The spectral gap from a supersymmetric partner

(a) On the line let W = 2x³ − x² and H₋ = −d²/dx² + W² − W′. Bound the gap Δ above its ground state.
(b) As in (a), with W = 2x³ − 2x².

Bounds are rounded outwards (lower ones down, upper ones up). Percentages come from the rounded numbers as printed.

(a) With Q = d/dx + W, H₋ = Q†Q annihilates the normalizable exp(−∫W). QQ† has the same spectrum without that zero, so Δ is the lowest level of H = QQ† = −d²/dx² + V, with V = W² + W′. Here V = 4x⁶ − 4x⁵ + x⁴ + 6x² − 2x.

The Bakry–Émery bound Δ ≥ inf 2W′ says nothing, as 2W′ = 12x² − 4x gets down to about −0.33.

For real w(x), integrating ‖ψ′ + wψ‖² by parts gives H = A†A + U, with A = d/dx + w and U = V + w′ − w². As A†A ≥ 0, Δ ≥ inf U, and a number lies under U if the difference can be written with no negative term.

With w = ax, U = 4x⁶ − 4x⁵ + x⁴ + (6 − a²)x² − 2x + a, and inf U is largest near a = 2.00. For w = 2x,
  w′ = 2 and w² = 4x²
  U = 4x⁶ − 4x⁵ + x⁴ + 2x² − 2x + 2
  U − 3/2 = 4x⁶ − 4x⁵ + x⁴ + 2x² − 2x + 1/2 = (x − 1/2)²(4x⁴ + 2) ≥ 0
so Δ ≥ 3/2 = 1.5.

With w = bx + a, U = 4x⁶ − 4x⁵ + x⁴ + (6 − b²)x² − (2ab + 2)x + b − a², and inf U is largest near a = −0.418 and b = 2.50. For w = 61x/25 − 2/5,
  w′ = 61/25 and w² = 3721x²/625 − 244x/125 + 4/25
  U = 4x⁶ − 4x⁵ + x⁴ + 29x²/625 − 6x/125 + 57/25
  U − 34/15 = 4x⁴(x − 1/2)² + (27/625)(x − 5/9)² + 2x²/625 ≥ 0
so Δ ≥ 34/15 > 2.266.

No orthogonality is needed for an upper bound on the partner. Take ψ = φ = e^(−3(x − 1/6)²/2), so that ψ′/φ = 1/2 − 3x. Averaging over the normalized φ², x is Gaussian with mean 1/6 and variance 1/6, so ⟨x⟩ = 1/6, ⟨x²⟩ = 7/36, ⟨x⁴⟩ = 145/1296, ⟨x⁵⟩ = 601/7776 and ⟨x⁶⟩ = 4951/46656. Then
  kinetic = ⟨9x² − 3x + 1/4⟩ = 7/4 − 1/2 + 1/4 = 3/2
  potential = ⟨4x⁶ − 4x⁵ + x⁴ + 6x² − 2x⟩ = 4951/11664 − 601/1944 + 145/1296 + 7/6 − 1/3 = 6185/5832
and Δ ≤ 3/2 + 6185/5832 = 14933/5832 < 2.561.

So 2.266 ≤ Δ ≤ 2.561, a gap of 12% of Δ itself. Numerically (uncertified) Δ ≈ 2.5262. On the same scale the lower bounds 1.500 and 2.266 miss it by 41% and 10%, and the upper by 1.4%.

(b) Here V = 4x⁶ − 8x⁵ + 4x⁴ + 6x² − 4x.

The Bakry–Émery bound Δ ≥ inf 2W′ says nothing, as 2W′ = 12x² − 8x gets down to about −1.3.

With w = ax, U = 4x⁶ − 8x⁵ + 4x⁴ + (6 − a²)x² − 4x + a, and inf U is largest near a = 1.61. For w = 3x/2,
  w′ = 3/2 and w² = 9x²/4
  U = 4x⁶ − 8x⁵ + 4x⁴ + 15x²/4 − 4x + 3/2
  U − 2/5 = 4x⁶ − 8x⁵ + 4x⁴ + 15x²/4 − 4x + 11/10 = 4x⁴(x − 1)² + (15/4)(x − 8/15)² + 1/30 ≥ 0
so Δ ≥ 2/5 = 0.4.

With w = bx + a, U = 4x⁶ − 8x⁵ + 4x⁴ + (6 − b²)x² − (2ab + 4)x + b − a², and inf U is largest near a = −0.816 and b = 2.45. For w = 39x/16 − 13/16,
  w′ = 39/16 and w² = 1521x²/256 − 507x/128 + 169/256
  U = 4x⁶ − 8x⁵ + 4x⁴ + 15x²/256 − 5x/128 + 455/256
  U − 53/30 = 4x⁴(x − 1)² + (15/256)(x − 1/3)² + 1/240 ≥ 0
so Δ ≥ 53/30 > 1.766.

Take ψ = φ = e^(−3(x − 1/3)²/2), so that ψ′/φ = 1 − 3x. Averaging over the normalized φ², x is Gaussian with mean 1/3 and variance 1/6, so ⟨x⟩ = 1/3, ⟨x²⟩ = 5/18, ⟨x⁴⟩ = 67/324, ⟨x⁵⟩ = 199/972 and ⟨x⁶⟩ = 1403/5832. Then
  kinetic = ⟨9x² − 6x + 1⟩ = 5/2 − 2 + 1 = 3/2
  potential = ⟨4x⁶ − 8x⁵ + 4x⁴ + 6x² − 4x⟩ = 1403/1458 − 398/243 + 67/81 + 5/3 − 4/3 = 707/1458
and Δ ≤ 3/2 + 707/1458 = 1447/729 < 1.985.

So 1.766 ≤ Δ ≤ 1.985, a gap of 11% of Δ itself. Numerically (uncertified) Δ ≈ 1.9578. On the same scale the lower bounds 0.400 and 1.766 miss it by 80% and 9.8%, and the upper by 1.4%.